Lattice gas on the breathing kagome lattice, with V₁, V₂, V₄ and V₄′

The infinite breathing kagome lattice has sites (0,0), (2,0), (0,2), repeated with periods (5,0) and (0,5), with metric R² = x² + xy + y². Each site has an occupation n = 0 or 1, and H = Σ V nᵢnⱼ, counting each pair once, with couplings labelled by symmetry class.

class | R² | example | pairs per site
1 | 4 | (0,0) to (2,0) | 1
2 | 9 | (−3,0) to (0,0) | 1
4 | 25 | (0,0) to (5,0) | 2
4′ | 25 | (0,2) to (5,2) | 1

Bound the least energy per site E₀ at each density θ from 0 to 1/2, for (V₁, V₂, V₄, V₄′) = (20, −9, 3, 1), (5, 1, 1, 1), (12, 5, 1, 2) and (3, −1, 1, −1).

With spatial averages θ = ⟨n⟩ and P = ⟨nᵢnⱼ⟩, the energy per site is E = V₁P₁ + V₂P₂ + 2V₄P₄ + V₄′P₄′. An inequality that holds in every state of a small cluster can be averaged over all the cluster's symmetry images. That makes it a linear constraint on these moments in any configuration, periodic or not. Below, a, b, c, … are the values on a cluster's sites, in order, and brackets give the classes of their pairs. Coexisting domains of two structures attain the chord between their points (θ, E). Kanamori's method proves a chord to be E₀ by writing E minus the chord as a sum of nonnegative terms.

For (20, −9, 3, 1), E = 20P₁ − 9P₂ + 6P₄ + P₄′. A search of periodic cells suggests these structures, with moments (θ, P₁, P₂, P₄, P₄′):
I: the empty lattice; (0, 0, 0, 0, 0); E = 0
II: particles only where x − y ≡ 0 mod 3 (9-site cell); (1/3, 0, 1/3, 0, 0); E = −3
III: vacancies only where x − y ≡ 0 mod 3 (9-site cell); (2/3, 1/3, 2/3, 1/3, 1/3); E = 3

On the pair a (−3,0), b (0,0) [in class 2], L₁ = ⟨a(1−b)⟩ = θ − P₂ ≥ 0.
Chord I–II is exact, as E + 9θ = 9L₁ + 20P₁ + 6P₄ + P₄′ ≥ 0.
On the straight row a (−3,0), b (0,0), c (2,0) [bc in class 1; ab in 2; ac in 4], the integer N = a−b+c has ⟨N⟩ = θ and ⟨N²⟩ = 3θ − 2P₁ − 2P₂ + 2P₄, so N(N−1) ≥ 0 gives L₂ = θ − P₁ − P₂ + P₄ ≥ 0.
On (0,0), (5,0), (0,5) [ab, ac in 4; bc in 4′], (a+b+c−1)(a+b+c−2) ≥ 0 gives L₃ = 1 − 3θ + 2P₄ + P₄′ ≥ 0.
On (0,0), (2,0), (0,2) [all pairs in class 1], (a+b+c−1)(a+b+c−2) ≥ 0 gives L₄ = 1 − 3θ + 3P₁ ≥ 0.
Chord II–III is exact, as E − (18θ − 9) = 5L₁ + 4L₂ + L₃ + 8L₄ ≥ 0.

So at chemical potential μ the ground state has θ = 1/3 for −9 < μ < 18. A linear program at fixed θ also bounds E₀, starting from the range that the one-site moment leaves each term alone (Fréchet's inequalities). At the θ of II these already give E₀ ≥ −3, which it attains. The L add nothing there.

For (5, 1, 1, 1), E = 5P₁ + P₂ + 2P₄ + P₄′. The candidates are:
I: θ = 0, E = 0
IV: particles only where x − y ≡ 0, 7, 8 mod 15 (9-site cell); (1/3, 0, 0, 0, 0); E = 0
V: particles only where 2x + y ≡ 0, 7, 9 mod 10 (6-site cell); (1/2, 1/6, 1/6, 1/6, 1/6); E = 3/2

Chord I–IV is exact, as E = 5P₁ + P₂ + 2P₄ + P₄′ ≥ 0.
On (0,−3), (−3,0), (0,0) [all pairs in class 2], (a+b+c−1)(a+b+c−2) ≥ 0 gives L₅ = 1 − 3θ + 3P₂ ≥ 0.
Chord IV–V is exact, as E − (9θ − 3) = L₃ + (5/3)L₄ + (1/3)L₅ ≥ 0.
So θ = 1/3 for 0 < μ < 9.

For (12, 5, 1, 2), E = 12P₁ + 5P₂ + 2P₄ + 2P₄′. The candidates are:
I: θ = 0, E = 0
IV: θ = 1/3, E = 0
VI: particles only at (5,−3), (−3,0), (0,0), (2,0), (5,2), (0,5), with periods (10,0), (0,10) (12-site cell); (1/2, 1/6, 1/6, 1/4, 0); E = 10/3

Chord I–IV is exact, as E = 12P₁ + 5P₂ + 2P₄ + 2P₄′ ≥ 0.
Chord IV–VI is exact, as E − (20θ − 20/3) = L₃ + 4L₄ + (5/3)L₅ + P₄′ ≥ 0.
So θ = 1/3 for 0 < μ < 20.

For (3, −1, 1, −1), E = 3P₁ − P₂ + 2P₄ − P₄′. The candidates are:
I: θ = 0, E = 0
VII: particles only at (5,−5), (0,−3), (−13,0), (−3,0), (0,0), (−3,5), (0,7), (5,7), (0,10), with periods (10,10), (−10,20) (36-site cell); (1/4, 0, 1/6, 0, 1/6); E = −1/3
VIII: particles only at (2,−20), (5,−13), (2,−10), (5,−10), (−5,−3), (0,−3), (5,−3), (10,−3), (−20,0), (−13,0), (−10,0), (−3,0), (0,0), (7,0), (10,0), (17,0), (−13,5), (−3,5), (5,5), (−10,7), (0,7), (−10,10), (−3,10), (0,10), (5,12), with periods (15,15), (−15,30) (81-site cell); (25/81, 0, 2/9, 0, 14/81); E = −32/81
IX: particles only at (0,−3), (5,−3), (−3,0), (0,0), with periods (10,0), (0,10) (12-site cell); (1/3, 0, 1/4, 0, 1/6); E = −5/12
X: particles only at (0,0), (0,2), (5,2), (2,5), (5,5), with periods (10,0), (0,10) (12-site cell); (5/12, 1/12, 1/4, 0, 1/3); E = −1/3
XI: vacancies only at (0,−3), (5,−3), (−3,0), (0,0), (−3,5), with periods (10,0), (0,10) (12-site cell); (7/12, 1/4, 5/12, 1/6, 1/2); E = 1/6

On the parallelogram a (0,0), b (0,−3), c (5,−3), d (5,0) [ab, cd in 2; da in 4; bc in 4′], one of a = b, b = c, c = d, d ≠ a must fail. Their failure rates obey 2(2θ − 2P₂) + (2θ − 2P₄′) + (1 − 2θ + 2P₄) ≥ 1, or L₆ = 2θ − 2P₂ + P₄ − P₄′ ≥ 0.
On a (5,2), b (2,5), c (2,0), d (0,2) [cd in 1; ab in 2; bc, da in 4′], one of a = b, b = c, c ≠ d, d = a must fail. Their failure rates obey (2θ − 2P₂) + 2(2θ − 2P₄′) + (1 − 2θ + 2P₁) ≥ 1, or L₇ = 2θ + P₁ − P₂ − 2P₄′ ≥ 0.
Chord I–VII is exact, as E + (4/3)θ = (1/3)L₆ + (1/3)L₇ + (8/3)P₁ + (5/3)P₄ ≥ 0.
On (2,0), (5,0), (0,5) [ab in 2; ac in a further class 3, with R² = 19; bc in 4′], (a−b+c)(a−b+c−1) ≥ 0 gives θ − P₂ − P₄′ + P₃ ≥ 0. On (0,−5), (−5,0), (2,0) [ab in 4′; ac in a further class 5, with R² = 39; bc in a further class 6′, with R² = 49], (a−b+c)(a−b+c−1) ≥ 0 gives θ − P₄′ + P₅ − P₆′ ≥ 0. On a (0,0), b (2,0), c (0,2), d (5,2) [ab, ac, bc in 1; bd in 3; cd in 4′; ad in 5], N = a+b+c−d has ⟨N⟩ = 2θ and ⟨N²⟩ = 4θ + 6P₁ − 2P₄′ − 2P₃ − 2P₅, so N(N−1) ≥ 0 gives θ + 3P₁ − P₄′ − P₃ − P₅ ≥ 0. On a (−5,0), b (0,0), c (2,0), d (0,2) [bc, bd, cd in 1; ab in 4; ad in 5; ac in 6′], N = a+b+c+d has ⟨N⟩ = 4θ and ⟨N²⟩ = 4θ + 6P₁ + 2P₄ + 2P₅ + 2P₆′, so (N−1)(N−2) ≥ 0 gives 1 − 4θ + 3P₁ + P₄ + P₅ + P₆′ ≥ 0. Adding these four with weights 2, 1, 2 and 1 cancels P₃, P₅ and P₆′ and leaves L₈ = 1 + θ + 9P₁ − 2P₂ + P₄ − 5P₄′ ≥ 0.
On (2,0), (5,0), (0,5) [ab in 2; ac in 3; bc in 4′], (a−b+c)(a−b+c−1) ≥ 0 gives θ − P₂ − P₄′ + P₃ ≥ 0. On (0,−5), (−5,0), (2,0) [ab in 4′; ac in 5; bc in 6′], (a−b+c)(a−b+c−1) ≥ 0 gives θ − P₄′ + P₅ − P₆′ ≥ 0. On a (0,0), b (2,0), c (0,2), d (5,2) [ab, ac, bc in 1; bd in 3; cd in 4′; ad in 5], N = a+b+c−d has ⟨N⟩ = 2θ and ⟨N²⟩ = 4θ + 6P₁ − 2P₄′ − 2P₃ − 2P₅, so N(N−1) ≥ 0 gives θ + 3P₁ − P₄′ − P₃ − P₅ ≥ 0. On a (0,0), b (2,0), c (7,0), d (0,2), e (0,7) [ab, ad, bd in 1; bc, de in 4; be, cd in 5; ac, ae, ce in 6′], N = a+b+c+d+e has ⟨N⟩ = 5θ and ⟨N²⟩ = 5θ + 6P₁ + 4P₄ + 4P₅ + 6P₆′, so (N−1)(N−2) ≥ 0 gives 1 − 5θ + 3P₁ + 2P₄ + 2P₅ + 3P₆′ ≥ 0. Adding these four with weights 5, 3, 5 and 1 cancels P₃, P₅ and P₆′ and leaves L₉ = 1 + 8θ + 18P₁ − 5P₂ + 2P₄ − 13P₄′ ≥ 0.
Chord VII–VIII is not proved: E − (−(20/19)θ − 7/95) = (36/95)L₆ + (4/95)L₈ + (3/95)L₉ + (39/19)P₁ + (144/95)P₄ ≥ 0 falls 1/285 short, at moments (13/45, 0, 1/5, 0, 8/45) for which no structure was found.
Chord VIII–IX is exact, as E − (−(7/8)θ − 1/8) = (3/8)L₆ + (1/8)L₈ + (15/8)P₁ + (3/2)P₄ ≥ 0.
Chord IX–X is exact, as E − (θ − 3/4) = (5/8)L₄ + (3/8)L₆ + (1/8)L₈ + (3/2)P₄ ≥ 0.
On a (0,−3), b (−3,0), c (2,0), d (0,2) [cd in 1; ab in 2; bc, da in 4], one of a = b, b ≠ c, c ≠ d, d ≠ a must fail. Their failure rates obey (2θ − 2P₂) + 2(1 − 2θ + 2P₄) + (1 − 2θ + 2P₁) ≥ 1, or L₁₀ = 1 − 2θ + P₁ − P₂ + 2P₄ ≥ 0.
On the parallelogram a (0,2), b (5,2), c (5,0), d (0,0) [bc, da in 1; cd in 4; ab in 4′], one of a = b, b ≠ c, c ≠ d, d ≠ a must fail. Their failure rates obey (2θ − 2P₄′) + 2(1 − 2θ + 2P₁) + (1 − 2θ + 2P₄) ≥ 1, or L₁₁ = 1 − 2θ + 2P₁ + P₄ − P₄′ ≥ 0.
Chord X–XI is exact, as E − (3θ − 19/12) = (1/3)L₄ + (1/4)L₇ + (3/4)L₁₀ + (1/2)L₁₁ ≥ 0.
So θ = 1/3 for −7/8 < μ < 1 and θ = 5/12 for 1 < μ < 3. This leaves out the structures next to an unproved chord. At θ = 5/12 the linear program's bound, with Fréchet's inequalities always kept, drops from −1/3 to −35/96 without L₄. No other single L matters there.

The searches whose results were kept took 0.7 s.